Weighted clusters for the spin-1/2 ring-exchange model on a bond-depleted face-centred cubic lattice, J = (1, 1, 0.8), K = 0.2

Spins 1/2 sit on an infinite face-centred cubic lattice with 1/9 of its bonds removed. Its 3D cell has three sites (A1, A2, B), and B(−1,0,0) is B shifted by (−1,0,0) cells. Each cell's 16 bonds form three symmetry classes:
class 1, J₁ = 1: A1–B, A1–B(−1,0,0), A1–B(0,−1,0), A1–B(−1,−1,0), A2–B, A2–B(−1,0,0), A2–B(0,1,0), A2–B(−1,1,0) (making sheets)
class 2, J₂ = 1: A1–A2(0,0,1), A1–A2(1,0,1), A1–A2(0,−1,1), A1–A2(1,−1,1) (making sheets)
class 3, J₃ = 0.8: A1–A1(1,0,0), A1–A1(0,1,0), A2–A2(1,0,0), A2–A2(0,1,0) (making sheets)
H = Σ J Sᵢ·Sⱼ + K Σ R counts each bond once, with K = 0.2 and ħ = 1. Each cell has a term R on the rings A1–B(−1,−1,0)–A2(0,−1,0)–B(−1,0,0), A1–B(−1,−1,0)–A2(0,−1,0)–B(0,−1,0), A1–B(−1,0,0)–A2(0,−1,0)–B and A1–B(0,−1,0)–A2(0,−1,0)–B. It is the cyclic permutation of the four spins plus its inverse. Bound the ground-state energy per site, e.

Bounds are rounded outwards (lower ones down, upper ones up). Unless stated otherwise, gaps and percentages come from the printed numbers.

Let c₁, c₂, c₃ be the means of ⟨S·S⟩ over each class and r that of ⟨R⟩ over the rings. Then e = (8/3)c₁ + (4/3)c₂ + (16/15)c₃ + (4/15)r. One bond has S·S = −3/4, 1/4 at total spin 0, 1, with levels −0.75, 0.25 in classes 1 and 2; −0.6, 0.2 in class 3. R lies between −2 and 2. Term by term, e ≥ −4 × 0.75 − (4/3) × 0.6 − (4/3) × 0.4 > −4.3334.

Any state bounds e from above. These repeat a unit along the given cell vectors, perhaps with commuting or disjoint gates on top, so that interval arithmetic can evaluate them on the infinite lattice.
optimized unit | repeated by | e ≤
six unentangled spins | (1,1,2) (1,0,0) (0,1,0) | −0.7333
one 12-site cluster | (1,1,2) (1,1,0) (1,−1,0) | −0.8085
one 12-site cluster joined by three 4-site gates | (1,1,2) (1,1,0) (1,−1,0) | −0.8457

For Anderson's cluster bound, spread one cell's total couplings, 8 for c₁, 4 for c₂, 3.2 for c₃ and 0.8 for r, over the matching terms in a cluster, to make an operator W. Averaged over its symmetry copies, ⟨W⟩ = 3e in the ground state, so e ≥ λ/3 for its lowest eigenvalue λ. The weights can be tuned, and other terms added with weights that cancel over equivalent places, since neither changes that average. These are five of 33 clusters tried with tuned weights, each the best trade-off of bound and simplicity in its size range, except IV, picked as a weaker contrast:
I, a class-1 bond with seven of its 16 neighbours: A1, B, A1(1,1,0), A2(1,0,1), A1(1,0,0), A1(0,1,0), A2(0,−1,0), B(−1,0,0), B(0,−1,0)
II, a class-1 bond with nine of its 16 neighbours: A1, B, A1(1,1,0), A2(1,0,1), A1(1,0,0), A1(0,1,0), A2(0,−1,0), B(−1,0,0), B(0,−1,0), A2(0,0,1), A2(1,−1,1)
III, a class-1 bond with eleven of its 16 neighbours: A1, B, A1(1,1,0), A2(1,0,1), A1(1,0,0), A1(0,1,0), A2(0,−1,0), B(−1,0,0), B(0,−1,0), A2, A2(1,−1,0), A2(0,0,1), A2(1,−1,1)
IV, a class-1 square with eight of its 24 neighbours and one further site: A1, B, A2, B(−1,0,0), A1(−1,0,0), A2(−1,0,0), B(−2,0,0), A1(0,1,0), A2(0,−1,0), A1(−1,1,0), A2(−1,−1,0), A2(0,0,1), A1(−1,0,−1)
V, a class-1 square with twelve of its 22 neighbours: A1, B, A2(0,−1,0), B(−1,0,0), A2, A1(0,1,0), B(0,−1,0), B(−1,−1,0), A1(1,0,0), A1(−1,0,0), A2(1,−1,0), A2(−1,−1,0), A1(0,0,−1), A2(0,0,1), A1(−1,0,−1), A2(1,0,1)

The table has certified lower bounds on e, with the number of free weights in brackets. The gap is from a row's best bound to the best trial state's energy, relative to 0.9124, that state's depth below the infinite-temperature energy 1/15.
cluster | sites | bonds by class | equal weights | tuned weights | added pair terms | added four-site terms | gap | seconds
I | 9 | 11+4+4 | −1.3901 | −1.2841 (9) | −1.2747 (11) | −1.2386 (63) | 43% | 0.7
II | 11 | 11+8+6 | −1.3556 | −1.1835 (12) | −1.1650 (19) | −1.0907 (160) | 27% | 6
III | 13 | 15+8+8 | −1.2951 | −1.1255 (16) | −1.1078 (31) | not run | 29% | 3
IV | 13 | 16+8+8 | −1.3340 | −1.2086 (2) | −1.2077 (3) | −1.1830 (58) | 37% | 5
V | 16 | 20+12+8 | −1.2077 | −1.0711 (12) | −1.0673 (22) | not run | 24% | 34
On V, tuned weights close 38% of the gap from −1.2077 and added pair terms 1.0%. The 11 sites of II beat the 13 of IV by 0.0923.

Number the sites of V from 1 to 16. Each row's terms share its weight evenly.
for | terms | equal weight | mean in a ground state of that W | tuned weight
c₁ | 1–2, 1–4, 2–3, 3–4 | 1.6 | −0.146 | 3.43
c₁ | 1–7, 1–8, 3–7, 3–8 | 1.6 | −0.135 | 2.66
c₁ | 2–5, 2–6, 4–5, 4–6 | 1.6 | −0.277 | 1.1
c₁ | 2–9, 2–11, 4–10, 4–12 | 1.6 | −0.205 | 0.63
c₁ | 7–9, 7–11, 8–10, 8–12 | 1.6 | −0.373 | 0.18
c₂ | 1–14, 1–16, 3–13, 3–15 | 4/3 | 0.015 | 2.97
c₂ | 5–13, 5–15, 6–14, 6–16 | 4/3 | −0.107 | 0.87
c₂ | 9–16, 10–14, 11–13, 12–15 | 4/3 | −0.353 | 0.16
c₃ | 1–6, 3–5 | 0.8 | −0.191 | 1.53
c₃ | 1–9, 1–10, 3–11, 3–12 | 1.6 | −0.059 | 0.9
c₃ | 13–15, 14–16 | 0.8 | −0.412 | 0.77
r | 1–4–3–2 | 4/35 | −1.031 | 0.18
r | 1–7–3–2, 1–8–3–4 | 8/35 | −0.596 | 0.37
r | 1–8–3–7 | 4/35 | −0.733 | 0.18
r | 6–4–5–2 | 4/35 | −1.057 | 0.04
r | 9–7–11–2, 10–8–12–4 | 8/35 | −0.764 | 0.03
Equal weights let c₁ be −0.373 on 7–9 but −0.135 on the equivalent 1–7. Tuning gives these two terms the weights 0.045 and 0.67, and both means become −0.278 in a mixture of the tuned W's lowest states. For total Sᶻ = 0, 1, 2, 3, 4, W's lowest levels are −3.2139, −3.2139, −3.2139, −3.1835, −3.1139, and no other sector goes below the least of them. With these rounded weights, interval Cholesky factorization proves W ≥ −3.2139, so e ≥ −1.0713. The table's −1.0711 comes from a separate certificate, with the weights tuned to seven decimals.

That optimum still tells apart operators that the lattice makes equivalent. Added terms equalize the sets (a) and (b) in turn, each the best of up to four tried, using three of the ten further free weights.
set | added terms | mean just before its turn | weight
(a) | S·S on 2–10, 2–12, 4–9, 4–11 | −0.183 | −0.1
(a) | S·S on 5–7, 5–8, 6–7, 6–8 | −0.162 | 0.24
(a) | S·S on 7–10, 7–12, 8–9, 8–11 | −0.211 | −0.14
(b) | S·S on 2–14, 2–15, 4–13, 4–16 | 0.185 | −0.47
(b) | S·S on 7–13, 7–16, 8–14, 8–15 | 0.205 | 0.47
The 16 earlier weights are now 3.38, 2.67, 1.1, 0.66, 0.19, 2.89, 0.91, 0.2, 1.7, 0.78, 0.72, 0.19, 0.37, 0.18, 0.04, 0.02. With this rounding, W ≥ −3.2053, so e ≥ −1.0685, a gain of 0.0028. With unrounded weights, the two steps bring 44% and 56% of the gain. The table's −1.0673 comes from a separate certificate, with all 22 free weights tuned to seven decimals.

The best lower bound is the table's entry for V with added pair terms, whose certificate isn't printed. So −1.0673 ≤ e ≤ −0.8457, which is 0.1124 to 0.3340 below the unentangled state's −0.7333. Diagonalizing 18 sites with periods (2,2,0) (2,−1,0) (1,0,1) gives an uncertified −0.7594, which the upper bound rules out for the infinite lattice.
uncertified mean | optimum of cluster V | best trial state | difference × coefficient in e
c₁ | −0.2751 | −0.2749 | 0.0005
c₂ | −0.3069 | −0.2645 | 0.0565
c₃ | 0.1330 | 0.2274 | 0.1007
r | −0.2484 | −0.0097 | 0.0637
The last column adds up to 0.2214, which differs from cluster V's gap of 0.2216 owing to rounding.

Retuning cluster III, without added terms, at other values of K gives these bounds, beside its uncertified means:
K | e ≥ | c₁ | c₂ | c₃ | r
−0.4 | −1.3811 | −0.19 | −0.16 | −0.10 | 1.06
−0.2 | −1.1403 | −0.27 | −0.29 | 0.11 | 0.60
0 | −1.0541 | −0.31 | −0.34 | 0.21 | 0.09
0.4 | −1.3913 | −0.18 | −0.13 | −0.16 | −1.09
0.6 | −1.6892 | −0.17 | −0.12 | −0.16 | −1.14
1 | −2.3096 | −0.16 | −0.10 | −0.16 | −1.19
Used as a trial state at another K, the original ground state has energy e + ((4/3)r)(K − 0.2), which can't be below that row's bound. Since e ≤ −0.8457, K = 1 gives r ≥ (−2.3096 + 0.8457)/(16/15) ≥ −1.373 and K = −0.2 gives r ≤ (−1.1403 + 0.8457)/(−8/15) ≤ 0.553.